Lower bounds from smaller clusters, for charges (+2, −1, +3, −2, −2) of masses (10, 5, 1, 1, 1)

Five point charges move in continuous three-dimensional space, with H = Σ pᵢ²/2mᵢ + Σᵢ<ⱼ qᵢqⱼ/rᵢⱼ and ħ = 1. Particles 1 to 5 have charges +2, −1, +3, −2, −2 and masses 10, 5, 1, 1, 1. E is the bottom of the spectrum, at zero total momentum, with identical particles symmetric in space. Labels such as 12 name groups of particles. Bound E by splitting H.

Bounds are rounded outwards (lower ones down, upper ones up). Gaps, and percentages of them, come from the printed numbers.

If H is split into pieces, E is at least the sum of their ground energies. An attraction −g/r with kinetic energy νk²/2, where the momentum k is conjugate to the separation, has the ground energy −g²/(2ν). An isolated pair has ν = 1/mᵢ + 1/mⱼ:
attracting pairs | g | ν | energy alone
12 | 2 | 0.3 | −20/3
14, 15 | 4 | 1.1 | −80/11
23 | 3 | 1.2 | −3.75
34, 35 | 6 | 2 | −9

Drop the repulsions (13, 24, 25, 45) and divide each particle's kinetic energy equally among its attractions. Rounded down, the pairs get ν₁₂ = 2/15; ν₁₄ = ν₁₅ = 8/15; ν₂₃ = 13/30; ν₃₄ = ν₃₅ = 5/6, so E ≥ −½[4/(2/15) + 2 × 16/(8/15) + 9/(13/30) + 2 × 36/(5/6)] ≥ −98.585. Better, particle 1 gives 0.66 to 12, 0.17 to 14 and 0.17 to 15; 2 gives 0.99 to 12 and 0.01 to 23; 3 gives 0.4 to 23, 0.3 to 34 and 0.3 to 35; 4 gives 0.51 to 14 and 0.49 to 34; 5 gives 0.51 to 15 and 0.49 to 35. Then ν₁₂ = 0.264; ν₁₄ = ν₁₅ = 0.527; ν₂₃ = 0.402; ν₃₄ = ν₃₅ = 0.79, and E ≥ −½[4/0.264 + 2 × 16/0.527 + 9/0.402 + 2 × 36/0.79] ≥ −94.700.

At zero total momentum p₁ can be eliminated, and any combination Σcₙpₙ with cⱼ − cᵢ = 1 (and c₁ = 0) is conjugate to the separation of i and j. A semidefinite program picks
k₁₂ = p₂ + 0.396p₃ + 0.244p₄ + 0.244p₅, ν₁₂ = 0.24
k₁₄ = 0.111p₂ + 0.302p₃ + p₄ + 0.147p₅, ν₁₄ = 0.714
k₁₅ = 0.111p₂ + 0.302p₃ + 0.147p₄ + p₅, ν₁₅ = 0.714
k₂₃ = −0.253p₂ + 0.747p₃ + 0.177p₄ + 0.177p₅, ν₂₃ = 0.557
k₃₄ = −0.05p₂ − 0.495p₃ + 0.505p₄ − 0.112p₅, ν₃₄ = 1.26
k₃₅ = −0.05p₂ − 0.495p₃ − 0.112p₄ + 0.505p₅, ν₃₅ = 1.26
To three decimals, Σνk² is 0.3p₂² + 1.096p₃² + 1.098p₄² + 1.098p₅² + 0.2p₂·p₃ + 0.2p₂·p₄ + 0.2p₂·p₅ + 0.198p₃·p₄ + 0.198p₃·p₅ + 0.198p₄·p₅, and twice the kinetic energy is 0.3p₂² + 1.1p₃² + 1.1p₄² + 1.1p₅² + 0.2p₂·p₃ + 0.2p₂·p₄ + 0.2p₂·p₅ + 0.2p₃·p₄ + 0.2p₃·p₅ + 0.2p₄·p₅. Unrounded, the latter minus the former is positive semidefinite. So E ≥ −½[4/0.24 + 2 × 16/0.714 + 9/0.557 + 2 × 36/1.26] ≥ −67.393.

A triple can also keep part of a repulsion. Each takes a positive part of the kinetic form, which fixes its three ν (rounded here, with their shares of the isolated values; the rest of each is spent in triples that lack that pair). Its energy is at least inf (hφ)/φ for its Hamiltonian h and any φ > 0 (Barta). Here log φ is a polynomial of 255 terms in compactified distances, and Bernstein expansions verify the infimum. With optimized shares:
124 (and likewise 125): potential −0.62/r₁₂ − 0.88/r₁₄ + 0.84/r₂₄, with ν₁₂ = 0.08569 (29%), ν₁₄ = 0.16824 (15%), ν₂₄ = 0.06476 (5.4%). Its pair 14 alone would have −2.301, and the triple is above −2.3212.
145: potential −1/r₁₄ − 1/r₁₅ + 1.12/r₄₅, with ν₁₄ = 0.2185 (20%), ν₁₅ = 0.2185 (20%), ν₄₅ = 0.0756 (3.8%). Its pair 14 alone would have −2.288, and the triple is above −2.3126.
123: potential −0.76/r₁₂ − 1.14/r₂₃ + 1.08/r₁₃, with ν₁₂ = 0.1179 (39%), ν₂₃ = 0.2470 (21%), ν₁₃ = 0.0365 (3.3%). Its pair 23 alone would have −2.631, and the triple is above −2.6515.
234 (and likewise 235): potential −0.93/r₂₃ − 1.08/r₃₄ + 1.16/r₂₄, with ν₂₃ = 0.2552 (21%), ν₃₄ = 0.3241 (16%), ν₂₄ = 0.0115 (0.96%). Its pair 34 alone would have −1.799, and the triple is above −1.8076.
345: potential −2.46/r₃₄ − 2.46/r₃₅ + 2.88/r₄₅, with ν₃₄ = 0.6823 (34%), ν₃₅ = 0.6823 (34%), ν₄₅ = 0.0549 (2.7%). Its pair 34 alone would have −4.435, and the triple is above −4.4748.
134 (and likewise 135): potential −2.12/r₁₄ − 2.46/r₃₄ + 2.46/r₁₃, with ν₁₄ = 0.6068 (55%), ν₃₄ = 0.7650 (38%), ν₁₃ = 0.0248 (2.3%). Its pair 34 alone would have −3.955, and the triple is above −4.2056.
So E ≥ −2 × 2.3212 − 2.3126 − 2.6515 − 2 × 1.8076 − 4.4748 − 2 × 4.2056 ≥ −26.108.

From above, 300 correlated Gaussians give E ≤ −20.214, in ball arithmetic. Relative to that energy:
pieces | E ≥ | gap | seconds
pairs, equal shares | −98.585 | 388% | –
pairs, tuned shares | −94.700 | 368% | –
pairs, mixed momenta | −67.393 | 233% | 0.06
triples | −26.108 | 29% | 140
Thus −26.108 ≤ E ≤ −20.214, from the row for triples. Triples close 88% of the gap that pairs leave.

The rest is uncertified. The triples' own trial energies add up to −25.940, so up to about 2.9% of their gap comes from bounding them, and the rest from the splitting. With the repulsions dropped, the best triples would give about −64.9. In the Gaussian state the repulsion is 9.54 (13), 7.24 (24, 25) and 6.08 (45), or 48% of the pairs' gap of 47.179. Each triple's mean in that state exceeds its bound. The last column is the loss, relative to |E|, of the best splitting without that triple and its copies.
triple | mean | excess, over all copies | loss without it
124 (×2) | −2.0183 | 0.6058 | 11%
145 | −1.4570 | 0.8556 | 3.7%
123 | −2.3887 | 0.2628 | 5.3%
234 (×2) | −0.8225 | 1.9702 | 14%
345 | −3.6859 | 0.7889 | 18%
134 (×2) | −3.5004 | 1.4104 | 53%

The relaxations' optimal ⟨1/r⟩, beside the Gaussian state's:
pairs | coupling | pairs' optimum | triples' optimum | Gaussians
12 | −2 | 8.33 | 5.0 | 5.82
13 | +6 | dropped | 1.4 | 1.59
14, 15 | −4 | 5.60 | 2.8 | 2.15
23 | −3 | 5.39 | 2.6 | 1.71
24, 25 | +2 | dropped | 1.2 | 1.81
34, 35 | −6 | 4.76 | 2.4 | 2.44
45 | +4 | dropped | 1.0 | 1.52